Density-matrix bounds for H₂PCH⁺ as P–C–H1 bends, (7e, 7o)

The model geometry is planar Cs, with these bond lengths in Å: C–P 1.61; C–H1 1.08; P–H2 1.40; P–H3 1.41. Angles: H2–P–C 119°, H3–P–C 122°, H1–C–P 159°. Dihedral: H2–P–C–H1 180°. From there the angle P–C–H1 is set to θ = 90°, 105°, 120°, 135°, 150°, 165° and 180°, the two arms turning rigidly in the molecular plane. At each point H is the Coulomb Hamiltonian of 7 electrons in the 7 natural orbitals of a ²A′ CASSCF/cc-pVDZ solution, with 8 inner orbitals (7 a′, 1 a″) kept full. This finite model is defined by its integrals in double precision, and its lower bounds say nothing about the continuum.

Orbitals at 165° (Cs labels; main atomic weights):
1 (a′): σ(C–H1); H1 1s 37%, C 2s 36%
2 (a′): σ(C–P); C 2p 34%, P 3p 32%, C 2s 20%
3 (a″): π(C–P); P 3p 56%, C 2p 43%
4 (a′): C 2p
5 (a″): π*(C–P); C 2p 56%, P 3p 43%
6 (a′): σ*(C–P, C–H1); C 2s 39%, P 3p 18%, H1 1s 18%
7 (a′): σ*(C–P, C–H1); H1 1s 41%, C 2p 37%

E(θ) is H's lowest doublet eigenvalue, in millihartree (mEh) from −379.950 hartree. The correlation energy will mean its depth below Φ, the high-spin determinant of these orbitals with most weight in that state. How do the lower bounds hold up along this path, and what do they prove about its shape?

Energy bounds are rounded outwards (lower ones down, upper ones up). The gaps and percentages that follow come from the printed numbers.

⟨H⟩ is linear in the one- and two-electron density matrices (the moments), so its minimum under conditions that every state obeys is a lower bound, here certified in interval arithmetic. The minimizing moments are called the optimum. With annihilators a, occupations n = a†a and their total N, ⟨B†B⟩ ≥ 0 for any linear combination B of monomials aa (D), a†a† (Q) or a†a (G). For aaa (T1) or a†aa (T2), the three-electron terms cancel in ⟨B†B + BB†⟩ ≥ 0. With S_z = S = 1/2, the sum rules are ⟨X(N↑ − 4)⟩ = ⟨X(N↓ − 3)⟩ = ⟨XS₊⟩ = 0 for X = 1 or a†a.

Full CI gives the trial state Ψ (²A′), which is numerically exact, so the gaps below are the lower bounds' own slack.
θ | natural occupations | weight of Φ | correlation energy | E ≤
90° | 1.98 1.97 1.89 1.00 0.11 0.03 0.02 | 0.91 | 87.7 | −38.790
105° | 1.98 1.97 1.89 1.00 0.11 0.03 0.02 | 0.91 | 84.4 | −62.167
120° | 1.98 1.97 1.89 1.00 0.11 0.02 0.02 | 0.91 | 82.2 | −75.015
135° | 1.98 1.98 1.89 1.00 0.11 0.02 0.02 | 0.92 | 81.1 | −80.605
150° | 1.98 1.98 1.89 1.00 0.11 0.03 0.02 | 0.92 | 80.9 | −81.681
165° | 1.98 1.98 1.89 1.00 0.11 0.03 0.02 | 0.92 | 81.3 | −80.791
180° | 1.98 1.98 1.89 1.00 0.11 0.03 0.02 | 0.91 | 81.5 | −80.079

Lower bounds, with each gap as a share of the correlation energy:
θ | DQ | DQG | DQG+T1 | DQG+T1+T2
90° | −323 (324%) | −50.34 (13%) | −42.39 (4.1%) | −39.154 (0.42%)
105° | −313 (297%) | −74.16 (14%) | −65.47 (3.9%) | −62.491 (0.38%)
120° | −306 (281%) | −87.41 (15%) | −78.09 (3.7%) | −75.312 (0.36%)
135° | −299 (269%) | −93.08 (15%) | −83.49 (3.6%) | −80.882 (0.34%)
150° | −293 (261%) | −93.83 (15%) | −84.38 (3.3%) | −81.939 (0.32%)
165° | −288 (255%) | −92.28 (14%) | −83.28 (3.1%) | −81.032 (0.30%)
180° | −285 (251%) | −91.05 (13%) | −82.43 (2.9%) | −80.313 (0.29%)
mean seconds | 0.3 | 0.5 | 0.9 | 7.3

Next is the DQG optimum, uncertified. An eigenvalue is the least value of a condition's mean square over B with coefficients of norm 1 (– if above −10⁻⁵).
θ | DQG gap | largest difference from Ψ's occupations | T1 eigenvalue | T2 eigenvalue | gap closed by T1
90° | 11.55 | 0.020 | −0.0092 | −0.013 | 69%
105° | 11.993 | 0.017 | −0.0096 | −0.013 | 72%
120° | 12.395 | 0.015 | −0.0097 | −0.014 | 75%
135° | 12.475 | 0.015 | −0.0094 | −0.013 | 77%
150° | 12.149 | 0.014 | −0.0084 | −0.012 | 78%
165° | 11.489 | 0.013 | −0.0080 | −0.011 | 78%
180° | 10.971 | 0.013 | −0.0077 | −0.011 | 79%

At 90°, Ψ has the leading weights |2221000⟩ 0.908, |2201200⟩ 0.034, |2211100⟩ 0.023 (digits are occupations of that point's natural orbitals, in order). The DQG optimum violates T1, for example on orbitals 1 [σ(C–P, C–H1)], 4 [on C], 5 [π*(C–P)] and 6 [σ*(C–P, C–H1)]. Take B₁ = a₆↑a₅↑a₁↑ and B₂ = a₆↑a₅↑a₄↑ (braces are anticommutators).
rounded mean of | Ψ | DQG
{B₁†, B₁} = n₁↑n₅↑n₆↑ + (1−n₁↑)(1−n₅↑)(1−n₆↑) = 1 − n₁↑ − n₅↑ − n₆↑ + n₁↑n₅↑ + n₁↑n₆↑ + n₅↑n₆↑ | 0.0066 | 0.0054
{B₂†, B₂} = n₄↑n₅↑n₆↑ + (1−n₄↑)(1−n₅↑)(1−n₆↑) | 0.0025 | −0.0002
{B₁†, B₂} = [n₅↑n₆↑ − (1−n₅↑)(1−n₆↑)]a†₁↑a₄↑ = −(1 − n₅↑ − n₆↑)a†₁↑a₄↑ | 0.0017 | 0.0044
The last column's −0.0002 for B₂ is already impossible, and the cross term makes it worse. For B = B₁ − B₂, ⟨B†B + BB†⟩ = 0.0054 − 0.0002 − 2×0.0044 = −0.0036, against 0.0057 in Ψ. Alone, this 2×2 block, the better of two tried, gives E ≥ −50.27, closing 0.6% of the gap.

At 135°, where the DQG gap is largest in mEh, Ψ has the leading weights |2221000⟩ 0.915, |2201200⟩ 0.035, |2211100⟩ 0.017. The DQG optimum violates T1, for example on orbitals 2 [σ(C–P, C–H1)], 6 [σ*(C–P)] and 7 [σ*(C–H1)]. For B = a₇↓a₆↓a₂↓, {B†, B} = n₂↓n₆↓n₇↓ + (1−n₂↓)(1−n₆↓)(1−n₇↓) = 1 − n₂↓ − n₆↓ − n₇↓ + n₂↓n₆↓ + n₂↓n₇↓ + n₆↓n₇↓ has the mean 0.002 in Ψ, but −0.002 in that optimum. Alone, this inequality gives E ≥ −93.00, closing 0.6% of the gap.

That optimum also violates T2, for example on orbitals 2 [σ(C–P, C–H1)], 3 [π(C–P)], 5 [π*(C–P)], 6 [σ*(C–P)] and 7 [σ*(C–H1)]. Take B₁ = a†₅↑a₇↑a₆↓ and B₂ = a†₃↑a₇↑a₂↓.
rounded mean of | Ψ | DQG
{B₁†, B₁} = (1−n₅↑)n₆↓n₇↑ + n₅↑(1−n₆↓)(1−n₇↑) = n₅↑ − n₅↑n₆↓ − n₅↑n₇↑ + n₆↓n₇↑ | 0.0554 | 0.0604
{B₂†, B₂} = n₂↓(1−n₃↑)n₇↑ + (1−n₂↓)n₃↑(1−n₇↑) | 0.0053 | 0.0001
{B₁†, B₂} = [n₇↑ + (1−n₇↑)]a†₃↑a†₆↓a₅↑a₂↓ = a†₃↑a†₆↓a₅↑a₂↓ | 0.0071 | 0.0103
In the last column the cross term's size exceeds the Cauchy–Schwarz limit √(0.0604×0.0001) = 0.0025. For B = B₁ − 4B₂, ⟨B†B + BB†⟩ = 0.0604 + 16×0.0001 − 8×0.0103 = −0.0204, against 0.0834 in Ψ. Alone, this 2×2 block gives E ≥ −93.06, closing 0.2% of the gap.

At 165°, Ψ has the leading weights |2221000⟩ 0.915, |2201200⟩ 0.036, |2211100⟩ 0.015. The DQG optimum violates T1, for example on orbitals 1 [σ(C–H1)], 2 [σ(C–P)] and 6, 7 [σ*(C–P, C–H1)]. Take B₁ = a₇↓a₆↓a₁↓ and B₂ = a₇↓a₆↓a₂↓.
rounded mean of | Ψ | DQG
{B₁†, B₁} = n₁↓n₆↓n₇↓ + (1−n₁↓)(1−n₆↓)(1−n₇↓) = 1 − n₁↓ − n₆↓ − n₇↓ + n₁↓n₆↓ + n₁↓n₇↓ + n₆↓n₇↓ | 0.0035 | 0.0002
{B₂†, B₂} = n₂↓n₆↓n₇↓ + (1−n₂↓)(1−n₆↓)(1−n₇↓) | 0.0026 | −0.0007
{B₁†, B₂} = [n₆↓n₇↓ − (1−n₆↓)(1−n₇↓)]a†₁↓a₂↓ = −(1 − n₆↓ − n₇↓)a†₁↓a₂↓ | −0.0020 | −0.0034
The last column's −0.0007 for B₂ is already impossible, and the cross term makes it worse. For B = B₁ + B₂, ⟨B†B + BB†⟩ = 0.0002 − 0.0007 − 2×0.0034 = −0.0073, against 0.0021 in Ψ. Alone, this 2×2 block gives E ≥ −92.01, closing 2.4% of the gap.

That optimum also violates T2, for example on orbitals 1 [σ(C–H1)], 2 [σ(C–P)] and 6, 7 [σ*(C–P, C–H1)]. Take B₁ = a†₁↓a₇↓a₂↓ and B₂ = a†₁↓a₆↓a₂↓.
rounded mean of | Ψ | DQG
{B₁†, B₁} = (1−n₁↓)n₂↓n₇↓ + n₁↓(1−n₂↓)(1−n₇↓) = n₁↓ − n₁↓n₂↓ − n₁↓n₇↓ + n₂↓n₇↓ | 0.0144 | 0.0088
{B₂†, B₂} = (1−n₁↓)n₂↓n₆↓ + n₁↓(1−n₂↓)(1−n₆↓) | 0.0097 | 0.0045
{B₁†, B₂} = [(1−n₁↓)n₂↓ − n₁↓(1−n₂↓)]a†₇↓a₆↓ = −(n₁↓ − n₂↓)a†₇↓a₆↓ | 0.0082 | 0.0082
In the last column the cross term's size exceeds the Cauchy–Schwarz limit √(0.0088×0.0045) = 0.0063. For B = B₁ − B₂, ⟨B†B + BB†⟩ = 0.0088 + 0.0045 − 2×0.0082 = −0.0031, against 0.0077 in Ψ. Alone, this 2×2 block gives E ≥ −92.20, closing 0.7% of the gap.

One point's lower bound and another's upper bound enclose E(180°) − E(150°), which the trial energies put at 1.602.
conditions | at least | at most | width over that
DQG | −91.05 − (−81.681) = −9.369 | −80.079 − (−93.83) = 13.751 | 1443%
DQG+T1 | −82.43 − (−81.681) = −0.749 | −80.079 − (−84.38) = 4.301 | 315%
DQG+T1+T2 | −80.313 − (−81.681) = 1.368 | −80.079 − (−81.939) = 1.86 | 31%
DQG+T1+T2 proves that 150° is the lowest of these points in this orbital space, whereas DQG+T1 cannot rule out 135°, 165° or 180°.